Moment hierarchy for the transverse-field Ising antiferromagnet on the Shastry–Sutherland lattice, J = (1, 1), h = 1.5

Spins 1/2 with Pauli matrices X, Y, Z sit on the infinite Shastry–Sutherland lattice (a square lattice with orthogonal diagonal dimers, equivalent to the tiling 3².4.3.4). Its 2D cell has four sites (A1 to A4), and A2(−1,0) is A2 shifted by (−1,0) cells. Each cell's ten bonds form two symmetry classes:
class 1, J₁ = 1: A1–A2, A1–A2(−1,0), A1–A3, A1–A3(0,1), A2–A4, A2–A4(0,1), A3–A4, A3–A4(−1,0) (making a connected net)
class 2, J₂ = 1: A1–A4(−1,1), A2–A3 (making dimers)
H = Σ J ZᵢZⱼ − h Σ Xᵢ counts each bond once, with h = 1.5. Bound the ground-state energy per site, e.

Bounds and proved ranges are rounded outwards (lower ends down, upper ends up), and a tiny safety margin can shift even round values. Gaps and percentages come from the printed numbers.

Let z₁, z₂ be the means of ⟨ZZ⟩ over each class and x that of ⟨X⟩ over the sites. Then e = 2z₁ + 0.5 z₂ − 1.5 x. Squares give a first bound. Products are symmetrized, so that anticommuting strings cancel, and a string outside H is bounded by ±1.
Call A1 site 0 and A2, A3, A2(−1,0), A3(0,1), A4(−1,1) sites 1 to 5, with T₁ = Z₀Z₁+Z₀Z₂+Z₀Z₃+Z₀Z₄, T₂ = Z₀Z₅ and T₃ = X₀. For V = −1.56 − 0.31 T₁ − 0.27 T₂ + T₃,
  0 ≤ V² = 2.4336 + 0.9672 T₁ + 0.8424 T₂ − 3.12 T₃ + 0.0961 T₁² + 0.1674 T₁T₂ − 0.62 T₁T₃ + 0.0729 T₂² − 0.54 T₂T₃ + T₃².
On average T₁ = 4z₁, T₂ = z₂, T₃ = x, T₁² ≤ 14 + 2z₂, T₁T₂ ≤ 2 + 2z₁, T₁T₃ = 0, T₂² = 1, T₂T₃ = 0 and T₃² = 1, so 4.2036 z₁ + 1.0346 z₂ − 3.12 x ≥ −5.1867.
Multiplying by 0.4758 gives e ≥ −2.46784 + R, with the remainder R = −0.00008 z₁ + 0.00774 z₂ − 0.01551 x (rounded away from zero). Since z₁ ≤ 1, z₂ ≥ −1 and x ≤ 1, R ≥ −0.02333. So e ≥ −2.4912.

Any state bounds e from above. These repeat a unit along the given cell vectors, perhaps with commuting or disjoint gates on top, so that interval arithmetic can evaluate them on the infinite lattice.
optimized unit | repeated by | e ≤
four unentangled spins | (1,0) (0,1) | −1.875 + 10⁻⁶
four spins with 10 commuting gates exp(−iθSᶻSᶻ), one a bond, in local axes | (1,0) (0,1) | −1.8934
one 16-site cluster | (2,0) (0,2) | −1.8893
one 16-site cluster joined by three 4-site gates | (2,0) (0,2) | −1.8962

The matrix ⟨P†Q⟩ over any list of operators is positive semidefinite in every state. A ground state averaged over symmetries keeps its energy, so entries can be equated under translations and 8 point operations, and many vanish or coincide by spin symmetries and time reversal. Optimizing over the remaining entries, or moments, is a semidefinite program, whose dual certificate is verified in interval arithmetic. The list is centred on A1, with 1 included, and reach is the sum of an operator's sites' distances from the centre, in bonds. For example, with A1, A2, A4(−1,1), A3 as sites 0 to 3, the matrix's real part includes
P \ Q | Z₀ | Z₁ | Z₂ | Z₃ | iY₀
Z₀ | 1 | z₁ | z₂ | z₁ | x
Z₁ | z₁ | 1 | ⟨Z₁Z₂⟩ | z₂ | 0
Z₂ | z₂ | ⟨Z₁Z₂⟩ | 1 | ⟨Z₁Z₂⟩ | 0
Z₃ | z₁ | z₂ | ⟨Z₁Z₂⟩ | 1 | 0
iY₀ | x | 0 | 0 | 0 | 1

rung | operators added (how many) | moments | e ≥ | relative gap to −1.8962 | uncertified z₁, z₂, x | seconds
1 | X, Y, Z to reach 1 (18); H's own bond strings to reach 1 (5) | 28 | −1.9830 | 4.6% | −0.59, 0.31, 0.64 | <0.1
2 | X, Y, Z to reach 2 (51); H's own bond strings to reach 2 (8) | 94 | −1.9526 | 3.0% | −0.63, 0.44, 0.60 | <0.1
3 | other Pauli strings on bonds to reach 2 (64) | 345 | −1.9141 | 0.94% | −0.65, 0.58, 0.60 | 0.1
4 | products of spins two steps apart to reach 2 (162) | 1308 | −1.9056 | 0.50% | −0.66, 0.60, 0.59 | 2
5 | H's own bond strings to reach 3 (22); three-spin products to reach 3 (675) | 6748 | −1.9004 | 0.22% | −0.67, 0.61, 0.58 | 140
Three-spin products live on connected triples.

Starting from rung 4's −1.9056, each group of operators is either dropped or extended by one shell, and the extensions' gains were used to choose rung 5:
operators | e ≥ if dropped | next reach (how many) | moments | e ≥ if extended
X, Y, Z | −1.9089 | 3 (99) | 1931 | −1.9045
H's own bond strings | −1.9107 | 3 (22) | 1487 | −1.9048
other Pauli strings on bonds | −1.9150 | 3 (176) | 2518 | −1.9032
products of spins two steps apart | −1.9141 | 3 (324) | 2962 | −1.9028
three-spin products | absent | 2 (270) | 1465 | −1.9030
Dropping other Pauli strings on bonds costs most, 0.0094 or 100% of that rung's gap. Of the extensions that were run, that of products of spins two steps apart gains most, 0.0028 or 30% of that rung's gap.

Rung 5 raises the −2.4912 worked out above to −1.9004, with a separate certificate that isn't printed. So −1.9004 ≤ e ≤ −1.8962, which is 0.0212 to 0.0254 below the unentangled state's −1.875. Diagonalizing 16 sites with periods (2,0) (0,2) gives an uncertified −1.8994. Minimizing and maximizing a mean under rung 4 and e ≤ −1.8962 bounds it too.
symmetry-averaged mean | rung 5, uncertified | best trial state | proved range
z₁ | −0.665 | −0.686 | −0.764 to −0.530
z₂ | 0.610 | 0.641 | 0.378 to 0.741
x | 0.583 | 0.563 | 0.491 to 0.693
ZZ on A1–A4(−1,0) (2 steps) | 0.636 | not run | 0.465 to 0.753
ZZ on A1–A4 (2 steps) | 0.636 | not run | 0.467 to 0.752
ZZ on A1–A2(0,−1) (3 steps) | −0.625 | not run | −0.752 to −0.425
ZZ on A1–A1(1,1) (3 steps) | 0.629 | not run | not run
ZZ on A1–A4(1,1) (4 steps) | 0.631 | not run | not run

At other values of h, rung 4 and a state with commuting gates, its repeating unit and angles chosen afresh for each row, give these bounds, beside the rung's uncertified means:
h | e ≥ | e ≤ | relative gap | z₁ | z₂ | x | ZZ on A1–A4(−1,0)
0 | −1.5001 | −1.4999 | 0.013% | −1.00 | 1.00 | 0.00 | 1.00
0.5 | −1.5420 | −1.5418 | 0.013% | −0.97 | 0.97 | 0.17 | 0.97
1 | −1.6720 | −1.6701 | 0.11% | −0.87 | 0.87 | 0.36 | 0.87
2 | −2.2726 | −2.2302 | 1.9% | −0.27 | −0.03 | 0.86 | 0.15
2.5 | −2.7187 | −2.6906 | 1.0% | −0.19 | −0.08 | 0.92 | 0.09
3.5 | −3.6592 | −3.6473 | 0.33% | −0.13 | −0.09 | 0.96 | 0.04